Delsarte–Yudin and Cohn–Woo three-point bounds for 32 axes on ℝP⁶ with the Riesz repulsion 1/r^(3/2)

N = 32 undirected axes in ℝ⁷ act as classical particles. Two at an angle θ have the distance r = sin θ. The energy E sums 1/r^(3/2) over all 496 pairs, and E₀ is its minimum.

Bounds are rounded outwards (lower ones down, upper ones up). The percentages that pairs and triples leave or close come from the printed bounds.

With t = cos²θ, a pair has f(t) = 1/(1 − t)^(3/4). The zonal polynomials of ℝP⁶ are P₁ = (7t − 1)/6, P₂ = (33t² − 18t + 1)/16, P₃ = (143t³ − 143t² + 33t − 1)/32, P₄ = (4199t⁴ − 6188t³ + 2730t² − 364t + 7)/384, … By the addition theorem, each structure factor S_k = 1 + (1/16) Σ_pairs P_k(t) is a sum of squares. For h = Σ c_k P_k,
E = 512 c₀ − 16 h(1) + Σ_pairs (f − h) + 16 Σ_(k≥1) c_k S_k,
so E₀ ≥ 512 c₀ − 16 h(1) if h ≤ f and c₁, c₂, … ≥ 0.

Where should h touch f? The uniform moments are ⟨t^j⟩ = 1/7, 1/21, 5/231, … If S₁ to S_m vanished, a particle's 31 partners would have Σ t^j = 32⟨t^j⟩ − 1 = 25/7, 11/21, −71/231, … up to j = m. Rule m, the Gauss or Radau quadrature for these sums, puts w partners at each root t of a polynomial. As f's derivatives are nonnegative, its Hermite interpolant there is an h ≤ f. Each has c_k ≥ 0, and proves E₀ ≥ 16 Σ w f. The last column is the rule's own 1 + Σ w P_(m+1)(t), which no real configuration can make negative. All entries are calculated from the unrounded t and w.
m | polynomial | t (w) | f(t) | lower bound | S_(m+1)
1 | 217t − 25 | 0.115 (31) | 1.096 | 543.68 | −0.23
2 | t(75t − 11) | 0 (6.65), 0.147 (24.35) | 1.000, 1.126 | 545.214 | 1.7
At m = 3, 33t² + 108t − 13 has a root outside (0, 1). Rule 2 has S₄ = 0.79, S₅ = 0.87, S₆ = 1.2, S₇ = 0.79, S₈ = 1.1, and nothing negative up to k = 14, so by duality those degrees add nothing.

For an explicit h of degree 2, round the nodes to 0, 0.15, 0.15 (doubled where h is tangent). Calculated unrounded and shown to 6 decimals, f's divided differences are
order 0: 1, 1.129629, 1.129629
order 1: 0.864193, 0.996731
order 2: 0.88359
h = 1 + 0.864193t + 0.88359t(t − 0.15)
= 1 + 0.731654t + 0.88359t²
= 1.146598 + 1.040239 P₁ + 0.428407 P₂.
Here f − h = t(t − 0.15)² f⁽³⁾(ξ)/6 ≥ 0, h(1) = 2.61524 and E₀ ≥ 545.21.

Could real particles follow rule 2? Call its shells A, B. The polynomials ℓ_a = Σ ℓ_ak P_k that are 1 on shell a and 0 on the others are 0.026 − 5.8442 P₁, 0.974 + 5.8442 P₁. Sums of their products would be uniform averages, so a pair in shell c, at t, would carry 32 Σ ℓ_ak ℓ_bk P_k(t)/n_k − ℓ_a(1)δ_bc − ℓ_b(1)δ_ac triangles with the other sides a and b, where n_k = 1, 27 counts harmonics. The table uses the unrounded t and ℓ.
ab on c | Gram determinant (best signs) | count
AA on A | 1 | 4.911
AB on A | 0.853 | 0.738
BB on A | 0.707 | 23.613
AA on B | 0.853 | 0.201
AB on B | 0.707 | 6.448
BB on B | 0.672 | 16.903
The counts aren't all integers.

For three distinct particles x, y, z let u = x·y, v = x·z, p = y·z − uv and q = (1 − u²)(1 − v²). The zonal polynomials of the azimuths about x become Q₀ = 1, Q₁ = p, Q₂ = (6p² − q)/5, Q₃ = (8p³ − 3pq)/5, Q₄ = (80p⁴ − 48p²q + 3q²)/35, Q₅ = (24p⁵ − 20p³q + 3pq²)/7, … Averaged over triples, for i, j of the parity of k, M_k[i, j] = 30⟨u^i v^j Q_k⟩ + ⟨u^(i+j) (1 − u²)^k⟩ is positive semidefinite, by the same addition theorem, and the Gram determinant requires q ≥ p². A semidefinite program adds this up to total degree D, and interval arithmetic verifies its bound (D = 20 lost precision and is left out).
D | moments | nearest shells t (w) with w > 0.06, uncertified | lower bound | seconds
8 | 14 | 0 (6.6), 0.15 (24.4) | no gain | 0.1
12 | 33 | 0 (6.6), 0.15 (24.4) | no gain | 0.2
16 | 63 | 0 (6.6), 0.15 (24.4) | no gain | 0.6

The best of 1000 numerical descents has, numerically, 7 kinds of site, with t from 0.0004 to 0.248. Its verified energy gives 545.214 ≤ E₀ ≤ 545.407. Random positions average 580.60, so the correlation energy (the amount that the upper bound saves) is 35.19. Pairs alone leave 0.55% of the correlation energy. Triples close 0% of that at D = 8, 0% at D = 12 and 0% at D = 16, leaving 0.55%.